Testing the largest local energy for a quadratic-plus-sextic potential in two dimensions

(a) A particle in two dimensions has H = −∇² + V with V = r⁶/2 + r²/4 (ħ²/2m = 1). E₀ is its lowest energy. The ground state has no node, so work among radial states. Here ∇²ψ = ψ″ + ψ′/r, with weight r. Let φ > 0 have −φ′/φ = W, where W = r − 3r³. Prove or refute the claim E₀ ≤ sup Hφ/φ.
(b) A particle in two dimensions has H = −∇² + V with V = r⁶/2 + r²/4 (ħ²/2m = 1). E₀ is its lowest energy with angular momentum ℓ = 1. Writing ψ = re^(iθ)f(r) makes f a radial function in 4 dimensions, with ∇²f = f″ + 3f′/r and weight r³. Let φ > 0 stand for f and have −φ′/φ = W, where W = r − 3r³. Prove or refute the claim E₀ ≤ sup Hφ/φ.
(c) A particle in two dimensions has H = −∇² + V with V = r⁶/2 + r²/4 (ħ²/2m = 1). E₀ is its lowest energy with angular momentum ℓ = 3. Writing ψ = r³e^(3iθ)f(r) makes f a radial function in 8 dimensions, with ∇²f = f″ + 7f′/r and weight r⁷. Let φ > 0 stand for f and have −φ′/φ = W, where W = 3r/2 − 3r³/2. Prove or refute the claim E₀ ≤ sup Hφ/φ.

Bounds are rounded outwards (lower ones down, upper ones up). Gaps and percentages come from the rounded numbers as printed.

(a) The local energy is U = Hφ/φ = V + div W − W², where div W = W′ + W/r. Here
  div W = 2 − 12r² and W² = 9r⁶ − 6r⁴ + r²
  U = −17r⁶/2 + 6r⁴ − 51r²/4 + 2
  2 − U = 17r⁶/2 − 6r⁴ + 51r²/4 = (17/2)r²(r² − 6/17)² + 795r²/68 ≥ 0
so sup U ≤ 2. That would bound E₀ if φ were a trial state, but it is not normalizable.

The other half of Barta's inequality, E₀ ≥ inf U, holds for any other W too, and needs no decay. With W = br³ + ar, U = (1/2 − b²)r⁶ − 2abr⁴ + (−a² + 4b + 1/4)r² + 2a, and inf U is largest near a = 1.12 and b = 0.388. For W = 3r³/8 + 9r/8,
  div W = 3r²/2 + 9/4 and W² = 9r⁶/64 + 27r⁴/32 + 81r²/64
  U = 23r⁶/64 − 27r⁴/32 + 31r²/64 + 9/4
  U − 89/40 = 23r⁶/64 − 27r⁴/32 + 31r²/64 + 1/40 = (r² − 6/5)²(23r²/64 + 5/288) + r⁴/720 + 41r²/4800 ≥ 0
so E₀ ≥ 89/40 = 2.225. That exceeds 2, so the claim is false.

Upper bound. The state ψ = e^(−ar²/2) has ⟨rⁿ⁺²⟩/⟨rⁿ⟩ = (n + 2)/(2a), and kinetic energy a. So ⟨H⟩ = a + 3/a³ + 1/(4a), which has a minimum near a = 1.77, and a = 2 gives E₀ ≤ 2 + 3/8 + 1/8 = 5/2 = 2.5.

So 2.225 ≤ E₀ ≤ 2.500, a gap of 12% of the zero-point energy. Numerically (uncertified) E₀ ≈ 2.3508. On the same scale the lower bound misses it by 5.4%, and the upper by 6.3%.

(b) The local energy is U = Hφ/φ = V + div W − W², where div W = W′ + 3W/r. Here
  div W = 4 − 18r² and W² = 9r⁶ − 6r⁴ + r²
  U = −17r⁶/2 + 6r⁴ − 75r²/4 + 4
  4 − U = 17r⁶/2 − 6r⁴ + 75r²/4 = (17/2)r²(r² − 6/17)² + 1203r²/68 ≥ 0
so sup U ≤ 4. That would bound E₀ if φ were a trial state, but it is not normalizable.

With W = ar, U = r⁶/2 + (1/4 − a²)r² + 4a, and inf U is largest near a = 1.61. For W = 3r/2,
  div W = 6 and W² = 9r²/4
  U = r⁶/2 − 2r² + 6
  U − 71/16 = r⁶/2 − 2r² + 25/16 = (1/2)r²(r² − 1)² + (r² − 5/4)² ≥ 0
so E₀ ≥ 71/16 > 4.43. That exceeds 4, so the claim is false.

Upper bound. The state f = e^(−ar²/2) has ⟨rⁿ⁺²⟩/⟨rⁿ⟩ = (n + 4)/(2a), and kinetic energy 2a. So ⟨H⟩ = 2a + 12/a³ + 1/(2a), which has a minimum near a = 2.09, and a = 2 gives E₀ ≤ 4 + 3/2 + 1/4 = 23/4 = 5.75.

So 4.43 ≤ E₀ ≤ 5.75, a gap of 24% of the height above the bottom of the well. Numerically (uncertified) E₀ ≈ 5.554. On the same scale the lower bound misses it by 20%, and the upper by 3.5%.

(c) The local energy is U = Hφ/φ = V + div W − W², where div W = W′ + 7W/r. Here
  div W = 12 − 15r² and W² = 9r⁶/4 − 9r⁴/2 + 9r²/4
  U = −7r⁶/4 + 9r⁴/2 − 17r² + 12
  12 − U = 7r⁶/4 − 9r⁴/2 + 17r² = (7/4)r²(r² − 9/7)² + 395r²/28 ≥ 0
so sup U ≤ 12. That would bound E₀ if φ were a trial state, but it is not normalizable.

With W = br² + a/r, U = r⁶/2 − b²r⁴ + r²/4 + (9b − 2ab)r + (6a − a²)/r², and inf U is largest near a = 0.500 and b = 1.60. For W = 8r²/5 + 1/(2r),
  div W = 72r/5 + 3/r² and W² = 64r⁴/25 + 8r/5 + 1/(4r²)
  U = r⁶/2 − 64r⁴/25 + r²/4 + 64r/5 + 11/(4r²)
  r²(U − 109/8) = r⁸/2 − 64r⁶/25 + r⁴/4 + 64r³/5 − 109r²/8 + 11/4 = (r − 3/2)²[(r − 9/10)²(r⁴/2 + 12r³/5 + 3350r²/729 + 35200r/6561 + 1100/729) + 9817r⁴/72900 + 21277r³/820125] + 161r⁵/24300 + 2093r⁴/64800 ≥ 0
so E₀ ≥ 109/8 > 13.62. That exceeds 12, so the claim is false.

Upper bound. The state f = e^(−ar²/2) has ⟨rⁿ⁺²⟩/⟨rⁿ⟩ = (n + 8)/(2a), and kinetic energy 4a. So ⟨H⟩ = 4a + 60/a³ + 1/a, which has a minimum near a = 2.61, and a = 5/2 gives E₀ ≤ 10 + 96/25 + 2/5 = 356/25 = 14.24.

So 13.62 ≤ E₀ ≤ 14.24, a gap of 4.5% of the height above the bottom of the well. Numerically (uncertified) E₀ ≈ 13.898. On the same scale the lower bound misses it by 2.0%, and the upper by 2.5%.